A Robin wall in a cubic potential

(a) A particle on x > 0, with ψ′(0) = −(1/4)ψ(0), has H = −d²/dx² + V with V = x³/2 (ħ²/2m = 1). Enclose its lowest energy E₀.
(b) As in (a), with V = x³.
(c) As in (a), with V = 9x³.

Bounds are rounded outwards (lower ones down, upper ones up). Gaps and percentages come from the rounded numbers as printed.

(a) The energy is ∫(ψ′² + Vψ²) − (1/4)ψ(0)². Completing the square with any W gives ∫((ψ′ + Wψ)² + Uψ²), with U = V + W′ − W², plus a boundary term. The boundary term is (W(0) − 1/4)ψ(0)², so W(0) = 1/4 gives E₀ ≥ inf U.

For W = 1/4, U = x³/2 − 1/16, and
  U + 1/16 = x³/2 ≥ 0
so E₀ ≥ −1/16 > −0.063.

With W = 1/4 + ax, inf U is largest near a = 0.590. For W = 1/4 + x/2, U = x³/2 + 1/2 − (x²/4 + x/4 + 1/16), and
  U − 3/10 = x³/2 − x²/4 − x/4 + 11/80 = (x − 2/3)²(x/2 + 10/51) + (15/68)(x − 43/90)² ≥ 0
so E₀ ≥ 3/10 = 0.3.

Upper bound. In this form of the energy a trial state needs no condition at 0. Take ψ = (1 + 5x/3)φ with φ = e^(−5x/3), so that ψ′/φ = −25x/9. Averaging over the normalized φ², ⟨xⁿ⁺¹⟩/⟨xⁿ⟩ = 3(n + 1)/10, so ⟨x⟩ = 3/10, ⟨x²⟩ = 9/50, ⟨x³⟩ = 81/500, ⟨x⁴⟩ = 243/1250 and ⟨x⁵⟩ = 729/2500. Then
  norm = ⟨25x²/9 + 10x/3 + 1⟩ = 1/2 + 1 + 1 = 5/2
  kinetic = ⟨625x²/81⟩ = 25/18
  potential = ⟨25x⁵/18 + 5x⁴/3 + x³/2⟩ = 81/200 + 81/250 + 81/1000 = 81/100
Also ψ(0)²/∫φ² = 10/3, so E₀ ≤ (25/18 + 81/100 − 5/6)/(5/2) = 1229/2250 < 0.547.

Take ψ = (1 + 2x + 15x²/4)φ with φ = e^(−5x/2), so that ψ′/φ = −75x²/8 + 5x/2 − 1/2. Averaging over the normalized φ², ⟨xⁿ⁺¹⟩/⟨xⁿ⟩ = (n + 1)/5, so ⟨x⟩ = 1/5, ⟨x²⟩ = 2/25, ⟨x³⟩ = 6/125, ⟨x⁴⟩ = 24/625, ⟨x⁵⟩ = 24/625, ⟨x⁶⟩ = 144/3125 and ⟨x⁷⟩ = 1008/15625. Then
  norm = ⟨225x⁴/16 + 15x³ + 23x²/2 + 4x + 1⟩ = 27/50 + 18/25 + 23/25 + 4/5 + 1 = 199/50
  kinetic = ⟨5625x⁴/64 − 375x³/8 + 125x²/8 − 5x/2 + 1/4⟩ = 27/8 − 9/4 + 5/4 − 1/2 + 1/4 = 17/8
  potential = ⟨225x⁷/32 + 15x⁶/2 + 23x⁵/4 + 2x⁴ + x³/2⟩ = 567/1250 + 216/625 + 138/625 + 48/625 + 3/125 = 1401/1250
Also ψ(0)²/∫φ² = 5, so E₀ ≤ (17/8 + 1401/1250 − 5/4)/(199/50) = 9979/19900 < 0.502.

So 0.300 ≤ E₀ ≤ 0.502, a gap of 37% of the height above the sum of min V and the bare contact level (0.547). Numerically (uncertified) E₀ ≈ 0.4846. On the same scale the lower bounds −0.063 and 0.300 miss it by 100% and 34%, and the upper bounds 0.547 and 0.502 by 11% and 3.2%.

(b) The boundary term is (W(0) − 1/4)ψ(0)², so W(0) = 1/4 gives E₀ ≥ inf U.

For W = 1/4, U = x³ − 1/16, and
  U + 1/16 = x³ ≥ 0
so E₀ ≥ −1/16 > −0.063.

With W = 1/4 + ax, inf U is largest near a = 0.810. For W = 1/4 + 2x/3, U = x³ + 2/3 − (4x²/9 + x/3 + 1/16), and
  U − 9/20 = x³ − 4x²/9 − x/3 + 37/240 = (x − 1/2)²(x + 5/12) + (5/36)(x − 3/5)² ≥ 0
so E₀ ≥ 9/20 = 0.45.

Upper bound. Take ψ = (1 + 2x)φ with φ = e^(−2x), so that ψ′/φ = −4x. Averaging over the normalized φ², ⟨xⁿ⁺¹⟩/⟨xⁿ⟩ = (n + 1)/4, so ⟨x⟩ = 1/4, ⟨x²⟩ = 1/8, ⟨x³⟩ = 3/32, ⟨x⁴⟩ = 3/32 and ⟨x⁵⟩ = 15/128. Then
  norm = ⟨4x² + 4x + 1⟩ = 1/2 + 1 + 1 = 5/2
  kinetic = ⟨16x²⟩ = 2
  potential = ⟨4x⁵ + 4x⁴ + x³⟩ = 15/32 + 3/8 + 3/32 = 15/16
Also ψ(0)²/∫φ² = 4, so E₀ ≤ (2 + 15/16 − 1)/(5/2) = 31/40 = 0.775.

Take ψ = (1 + 5x/2 + 5x²)φ with φ = e^(−3x), so that ψ′/φ = −15x² + 5x/2 − 1/2. Averaging over the normalized φ², ⟨xⁿ⁺¹⟩/⟨xⁿ⟩ = (n + 1)/6, so ⟨x⟩ = 1/6, ⟨x²⟩ = 1/18, ⟨x³⟩ = 1/36, ⟨x⁴⟩ = 1/54, ⟨x⁵⟩ = 5/324, ⟨x⁶⟩ = 5/324 and ⟨x⁷⟩ = 35/1944. Then
  norm = ⟨25x⁴ + 25x³ + 65x²/4 + 5x + 1⟩ = 25/54 + 25/36 + 65/72 + 5/6 + 1 = 841/216
  kinetic = ⟨225x⁴ − 75x³ + 85x²/4 − 5x/2 + 1/4⟩ = 25/6 − 25/12 + 85/72 − 5/12 + 1/4 = 223/72
  potential = ⟨25x⁷ + 25x⁶ + 65x⁵/4 + 5x⁴ + x³⟩ = 875/1944 + 125/324 + 325/1296 + 5/54 + 1/36 = 4693/3888
Also ψ(0)²/∫φ² = 6, so E₀ ≤ (223/72 + 4693/3888 − 3/2)/(841/216) = 10903/15138 < 0.721.

So 0.450 ≤ E₀ ≤ 0.721, a gap of 36% of the height above the sum of min V and the bare contact level (0.756). Numerically (uncertified) E₀ ≈ 0.6936. On the same scale the lower bounds −0.063 and 0.450 miss it by 100% and 32%, and the upper bounds 0.775 and 0.721 by 11% and 3.6%.

(c) The boundary term is (W(0) − 1/4)ψ(0)², so W(0) = 1/4 gives E₀ ≥ inf U.

For W = 1/4, U = 9x³ − 1/16, and
  U + 1/16 = 9x³ ≥ 0
so E₀ ≥ −1/16 > −0.07.

With W = 1/4 + ax, inf U is largest near a = 2.13. For W = 1/4 + 2x, U = 9x³ + 2 − (4x² + x + 1/16), and
  U − 23/16 = 9x³ − 4x² − x + 1/2 = 9x(x − 1/3)² + 2(x − 1/2)² ≥ 0
so E₀ ≥ 23/16 > 1.43.

Upper bound. Take ψ = (1 + 3x)φ with φ = e^(−3x), so that ψ′/φ = −9x. Averaging over the normalized φ², ⟨xⁿ⁺¹⟩/⟨xⁿ⟩ = (n + 1)/6, so ⟨x⟩ = 1/6, ⟨x²⟩ = 1/18, ⟨x³⟩ = 1/36, ⟨x⁴⟩ = 1/54 and ⟨x⁵⟩ = 5/324. Then
  norm = ⟨9x² + 6x + 1⟩ = 1/2 + 1 + 1 = 5/2
  kinetic = ⟨81x²⟩ = 9/2
  potential = ⟨81x⁵ + 54x⁴ + 9x³⟩ = 5/4 + 1 + 1/4 = 5/2
Also ψ(0)²/∫φ² = 6, so E₀ ≤ (9/2 + 5/2 − 3/2)/(5/2) = 11/5 = 2.2.

Take ψ = (1 + 4x + 12x²)φ with φ = e^(−9x/2), so that ψ′/φ = −54x² + 6x − 1/2. Averaging over the normalized φ², ⟨xⁿ⁺¹⟩/⟨xⁿ⟩ = (n + 1)/9, so ⟨x⟩ = 1/9, ⟨x²⟩ = 2/81, ⟨x³⟩ = 2/243, ⟨x⁴⟩ = 8/2187, ⟨x⁵⟩ = 40/19683, ⟨x⁶⟩ = 80/59049 and ⟨x⁷⟩ = 560/531441. Then
  norm = ⟨144x⁴ + 96x³ + 40x² + 8x + 1⟩ = 128/243 + 64/81 + 80/81 + 8/9 + 1 = 1019/243
  kinetic = ⟨2916x⁴ − 648x³ + 90x² − 6x + 1/4⟩ = 32/3 − 16/3 + 20/9 − 2/3 + 1/4 = 257/36
  potential = ⟨1296x⁷ + 864x⁶ + 360x⁵ + 72x⁴ + 9x³⟩ = 8960/6561 + 2560/2187 + 1600/2187 + 64/243 + 2/27 = 23654/6561
Also ψ(0)²/∫φ² = 9, so E₀ ≤ (257/36 + 23654/6561 − 9/4)/(1019/243) = 55730/27513 < 2.03.

So 1.43 ≤ E₀ ≤ 2.03, a gap of 30% of the height above the sum of min V and the bare contact level (2.03). Numerically (uncertified) E₀ ≈ 1.969. On the same scale the lower bounds −0.07 and 1.43 miss it by 100% and 27%, and the upper bounds 2.20 and 2.03 by 11% and 3.0%.